Three lower bounds compared for a cosh-type well in two-dimensional hyperbolic space

(a) A particle in two-dimensional hyperbolic space of curvature −1 has H = −∇² + V with V = 4 cosh²r + 2 sech²r (ħ²/2m = 1), where r is the distance from a fixed point. E₀ is its lowest energy. Bound E₀ by a solvable potential, by a factorization and by Temple's inequality.
(b) As in (a), with V = 4 cosh²r + 16 sech²r.

Bounds are rounded outwards (lower ones down, upper ones up), and energy variances are rounded up. Gaps, percentages and ratios of misses come from the rounded numbers as printed.

(a) The ground state has no node, so work among radial states. Here ∇²ψ = ψ″ + ψ′ coth r, with weight sinh r. Put y = sech²r ∈ (0, 1], so that y′ = −2y tanh r, tanh²r = 1 − y and V = 4/y + 2y.

The Pöschl–Teller potential V₀ = −6y has levels eₙ = 1/4 − (3/2 − 2n)² for n < 3/4, and a continuum from 1/4. Since
  y(V − V₀ − 45/4) = 4 − 45y/4 + 8y² = 8(y − 45/64)² + 23/512 ≥ 0
min–max gives E₀ ≥ −2 + 45/4 = 37/4.

For real W(r), integrating ‖ψ′ + Wψ‖² by parts gives H = A†A + U, with A = d/dr + W and U = V + div W − W², where div W = W′ + W coth r. As A†A ≥ 0, E₀ ≥ inf U, and a number lies under U if the difference can be written with no negative term. With W = (a + by) tanh r, U = 4/y + a − a² + (a² − 2ab + a − b + 2)y + (2ab − b² + 3b)y² + b²y³, and inf U is largest near a = 3.66 and b = −1.64. For W = (7/2 − 3y/2) tanh r,
  div W = 7/2 + 5y − 9y²/2 and W² = 49/4 − 91y/4 + 51y²/4 − 9y³/4
  U = 4/y − 35/4 + 119y/4 − 69y²/4 + 9y³/4
  y(U − 10) = 4 − 75y/4 + 119y²/4 − 69y³/4 + 9y⁴/4 = (1 − y)[(y − 1/2)²(695/96 − 9y/4) + (529/96)(y − 29/46)²] ≥ 0
so E₀ ≥ 10.

Let E₁ be the next level in this sector. The Pöschl–Teller potential V₀ = −20y has levels eₙ = 1/4 − (7/2 − 2n)² for n < 7/4, and a continuum from 1/4. Since
  y(V − V₀ − 56/3) = 4 − 56y/3 + 22y² = 22(y − 14/33)² + 4/99 ≥ 0
min–max gives E₁ ≥ −2 + 56/3 = 50/3. If E₁ ≥ ρ, then (H − E₀)(H − ρ) ≥ 0, so a state of mean energy η < ρ and variance σ² gives Temple's bounds η − σ²/(ρ − η) ≤ E₀ ≤ η.

For ψ = (1 − y/2)φ with φ = (sech r)^(9/2), (H − 10)ψ = (4/y − 111/4 + 397y/8 − 203y²/8)φ. Averaging over the normalized φ², ⟨yⁿ⁺¹⟩/⟨yⁿ⟩ = (n + 4)/(n + 5), so ⟨1/y²⟩ = 2, ⟨1/y⟩ = 4/3, ⟨y⟩ = 4/5, ⟨y²⟩ = 2/3, ⟨y³⟩ = 4/7 and ⟨y⁴⟩ = 1/2. Then
  ‖ψ‖² = ⟨1 − y + y²/4⟩ = 1 − 4/5 + 1/6 = 11/30
  (ψ, (H − 10)ψ) = ⟨4/y − 119/4 + 127y/2 − 803y²/16 + 203y³/16⟩ = 16/3 − 119/4 + 254/5 − 803/24 + 29/4 = 7/40
  ‖(H − 10)ψ‖² = ⟨16/y² − 222/y + 18673/16 − 47315y/16 + 247741y²/64 − 80591y³/32 + 41209y⁴/64⟩ = 32 − 296 + 18673/16 − 9463/4 + 247741/96 − 11513/8 + 41209/128 = 295/384
so η = 10 + (7/40)/(11/30) = 461/44 and σ² = (295/384)/(11/30) − (21/44)² < 1.87. Thus E₀ ≥ 461/44 − 1.87/(50/3 − 461/44) > 10.17.

So 10.17 ≤ E₀ ≤ 10.48, a gap of 7.1% of the zero-point energy (4.36). Numerically (uncertified) E₀ ≈ 10.364. On the same scale the lower bounds 9.25, 10.00 and 10.17 miss it by 26%, 8.3% and 4.4%, and the upper by 2.7%. Here Temple's inequality comes 0.364/0.194 ≈ 1.9 times closer than the factorization.

(b) Put y = sech²r ∈ (0, 1], so that y′ = −2y tanh r, tanh²r = 1 − y and V = 4/y + 16y.

The Pöschl–Teller potential V₀ = −2y has levels eₙ = 1/4 − (1/2 − 2n)² for n < 1/4, and a continuum from 1/4. Since
  y(V − V₀ − 135/8) = 4 − 135y/8 + 18y² = 18(y − 15/32)² + 23/512 ≥ 0
min–max gives E₀ ≥ 135/8.

With W = (a + by + ky²) tanh r, U = 4/y + a − a² + (a² − 2ab + a − b + 16)y + (2ab − 2ak − b² + 3b − 3k)y² + (2ak + b² − 2bk + 5k)y³ + (2bk − k²)y⁴ + k²y⁵, and inf U is largest near a = 4.81, b = −8.38 and k = 3.58. For W = (19/4 − 67y/8 + 15y²/4) tanh r,
  div W = 19/4 + 105y/8 − 291y²/8 + 75y³/4 and W² = 361/16 − 817y/8 + 11861y²/64 − 10789y³/64 + 615y⁴/8 − 225y⁵/16
  U = 4/y − 285/16 + 525y/4 − 14189y²/64 + 11989y³/64 − 615y⁴/8 + 225y⁵/16
  y(U − 289/15) = 4 − 8899y/240 + 525y²/4 − 14189y³/64 + 11989y⁴/64 − 615y⁵/8 + 225y⁶/16 = (y − 1/3)²[(225/16)(y² − 12y/5 + 5/4)² + (1575/64)(y − 329/450)² + 11641/115200] + (363/2560)(y − 7/9)² ≥ 0
so E₀ ≥ 289/15 > 19.26.

The Pöschl–Teller potential V₀ = −20y has levels eₙ = 1/4 − (7/2 − 2n)² for n < 7/4, and a continuum from 1/4. Since
  y(V − V₀ − 24) = 4 − 24y + 36y² = 36(y − 1/3)² ≥ 0
min–max gives E₁ ≥ −2 + 24 = 22.

For ψ = (1 − 3y/4)φ with φ = sech⁴r, (H − 20)ψ = (4/y − 35 + 147y/2 − 87y²/2)φ. Averaging over the normalized φ², ⟨yⁿ⁺¹⟩/⟨yⁿ⟩ = (2n + 7)/(2n + 9), so ⟨1/y²⟩ = 7/3, ⟨1/y⟩ = 7/5, ⟨y⟩ = 7/9, ⟨y²⟩ = 7/11, ⟨y³⟩ = 7/13 and ⟨y⁴⟩ = 7/15. Then
  ‖ψ‖² = ⟨1 − 3y/2 + 9y²/16⟩ = 1 − 7/6 + 63/176 = 101/528
  (ψ, (H − 20)ψ) = ⟨4/y − 38 + 399y/4 − 789y²/8 + 261y³/8⟩ = 28/5 − 38 + 931/12 − 5523/88 + 1827/104 = −23/2145
  ‖(H − 20)ψ‖² = ⟨16/y² − 280/y + 1813 − 5493y + 33789y²/4 − 12789y³/2 + 7569y⁴/4⟩ = 112/3 − 392 + 1813 − 12817/3 + 236523/44 − 89523/26 + 17661/20 = 987/715
so η = 20 + (−23/2145)/(101/528) = 130932/6565 and σ² = (987/715)/(101/528) − (368/6565)² < 7.22. Thus E₀ ≥ 130932/6565 − 7.22/(22 − 130932/6565) > 16.43.

So 19.26 ≤ E₀ ≤ 19.95, a gap of 19% of the zero-point energy (3.61). Numerically (uncertified) E₀ ≈ 19.611. On the same scale the lower bounds 16.87, 19.26 and 16.43 miss it by 76%, 9.7% and 88%, and the upper by 9.4%. Here the factorization comes 2.741/0.351 ≈ 7.8 times closer than the solvable potential.